Delsarte–Yudin bounds for 43 particles on the sphere S⁴ with the Coulomb repulsion 1/r

N = 43 classical particles lie on the unit sphere in ℝ⁵, and r is the chord between two. The energy E sums 1/r over all 903 pairs, and E₀ is its minimum.

Bounds are rounded outwards (lower ones down, upper ones up). Gaps come from the printed bounds.

With t = x·y = 1 − r²/2, a pair has f(t) = 1/(2 − 2t)^(1/2). The zonal polynomials of S⁴ are P₁ = t, P₂ = (5t² − 1)/4, P₃ = (7t³ − 3t)/4, P₄ = (21t⁴ − 14t² + 1)/8, P₅ = (33t⁵ − 30t³ + 5t)/8, P₆ = (429t⁶ − 495t⁴ + 135t² − 5)/64, … By the addition theorem, each structure factor S_k = 1 + (2/43) Σ_pairs P_k(t) is a sum of squares. For h = Σ c_k P_k,
E = 924.5 c₀ − 21.5 h(1) + Σ_pairs (f − h) + 21.5 Σ_(k≥1) c_k S_k,
so E₀ ≥ 924.5 c₀ − 21.5 h(1) if h ≤ f and c₁, c₂, … ≥ 0.

Where should h touch f? The uniform moments are ⟨t^j⟩ = 0, 1/5, 0, 3/35, 0, 1/21, … If S₁ to S_m vanished, a particle's 42 partners would have Σ t^j = 43⟨t^j⟩ − 1 = −1, 38/5, −1, 94/35, −1, 22/21, … up to j = m. Rule m, the Gauss or Radau quadrature for these sums, puts w partners at each root t of a polynomial. As f's derivatives are nonnegative, its Hermite interpolant there is an h ≤ f. Each has c_k ≥ 0, and proves E₀ ≥ 21.5 Σ w f. The last column is the rule's own 1 + Σ w P_(m+1)(t), which no real configuration can make negative. All entries are calculated from the unrounded t and w.
m | polynomial | t (w) | f(t) | lower bound | S_(m+1)
1 | 42t + 1 | −0.024 (42) | 0.6988 | 631.0 | −9.5
2 | (t + 1)(205t − 33) | −1 (6.68), 0.161 (35.32) | 0.5000, 0.7720 | 657.9 | −9.7
3 | 185t² + 20t − 33 | −0.480 (19.51), 0.372 (22.49) | 0.5813, 0.8921 | 675.19 | −3.2
4 | (t + 1)(231t² − 26t − 33) | −1 (1.77), −0.326 (22.08), 0.438 (18.16) | 0.5000, 0.6141, 0.9436 | 678.81 | −2.3
5 | 161t³ + 70t² − 49t − 10 | −0.734 (6.45), −0.177 (20.2), 0.477 (15.35) | 0.5370, 0.6516, 0.9776 | 680.095 | 0.95
At m = 6 the rule needs w = −6.0 at t = −1. Rule 5 has S₇ = 3.9, S₈ = 0.90, S₉ = −1.1, S₁₀ = 1.2, S₁₁ = 1.3.

For an explicit h of degree 5, round the nodes to −0.7, −0.7, −0.2, −0.2, 0.5, 0.5 (doubled where h is tangent). Calculated unrounded and shown to 6 decimals, f's divided differences are
order 0: 0.542326, 0.542326, 0.645497, 0.645497, 1, 1
order 1: 0.159508, 0.206342, 0.268957, 0.506433, 1
order 2: 0.093669, 0.12523, 0.339251, 0.705096
order 3: 0.063122, 0.17835, 0.522637
order 4: 0.096024, 0.286905
order 5: 0.159068
h = 0.542326 + 0.159508(t + 0.7) + 0.093669(t + 0.7)² + 0.063122(t + 0.7)²(t + 0.2) + 0.096024(t + 0.7)²(t + 0.2)² + 0.159068(t + 0.7)²(t + 0.2)²(t − 0.5)
= 0.706388 + 0.346521t + 0.252723t² + 0.266187t³ + 0.302812t⁴ + 0.159068t⁵
= 0.782888 + 0.498475 P₁ + 0.363678 P₂ + 0.23474 P₃ + 0.115357 P₄ + 0.038562 P₅.
Here f − h = (t + 0.7)²(t + 0.2)²(t − 0.5)² f⁽⁶⁾(ξ)/720 ≥ 0, h(1) = 2.0337 and E₀ ≥ 680.05.

Rule 5 violates S₉ ≥ 0. Linear programs go further, with h ≤ f proved in interval arithmetic.
degree | k > 5 held at S_k ≈ 0 | nearest shells t (w) with w ≥ 0.01, uncertified | lower bound | next S_k ≤ −0.002 (k ≤ 20) | seconds
9 | 9 | −0.404 (7.57), −0.102 (15.12), 0.483 (14.77) | 680.206 | – | 0.05

The best of 1000 numerical descents has, numerically, 22 kinds of site, with t from −0.915 to 0.621. Its verified energy gives 680.206 ≤ E₀ ≤ 680.578. Random positions average 722.40, so the correlation energy (the amount that the upper bound saves) is 41.82. Relative to the correlation energy, the gap is 119% at degree 1, 54% at 2, 13% at 3, 4.2% at 4, 1.2% at 5 and 0.89% at 9.

Of the remaining gap of 0.372, Σ (f − h) supplies 62.3% (all shares are uncertified, and from unrounded values). Here the trial's pairs are assigned to the relaxed optimum's nearest shell in t:
r | partners, relaxed | partners, trial | share of gap
1.017 | 14.8 | 15.44 | 48.6%
1.484 | 15.1 | 13.53 | 6.1%
1.676 | 7.57 | 8.33 | 0.9%
1.887 | 4.54 | 4.7 | 6.7%
The S_k supply 37.7%. Forbidding P_k at degree 9 adds the last column to the relative gap. A 0 means zero within the solvers' tolerance.
k | c_k | relaxed S_k | trial S_k | share of gap | loss
1 | 0.497 | 0 | 1.7×10⁻⁷ | under 0.1% | 415%
2 | 0.360 | 0 | 0.00029 | 0.6% | 102%
3 | 0.230 | 0 | 0.0023 | 3.1% | 44%
4 | 0.113 | 0 | 0.017 | 11.4% | 11%
5 | 0.0387 | 0 | 0.042 | 9.5% | 2.8%
6 | 0 | 1.3 | 1.6 | 0% | 0
7 | 0 | 3.2 | 2.6 | 0% | 0
8 | 0 | 0.92 | 0.64 | 0% | 0
9 | 0.00547 | 0 | 0.41 | 13.1% | 0.27%

No slack term can exceed the gap, so a ground state has every r ≥ 0.49 (by interval bounds on the last f − h; the trial's least is 0.871) and S₁ ≤ 0.372/(21.5c₁) ≤ 0.035, or |Σx| ≤ 1.3.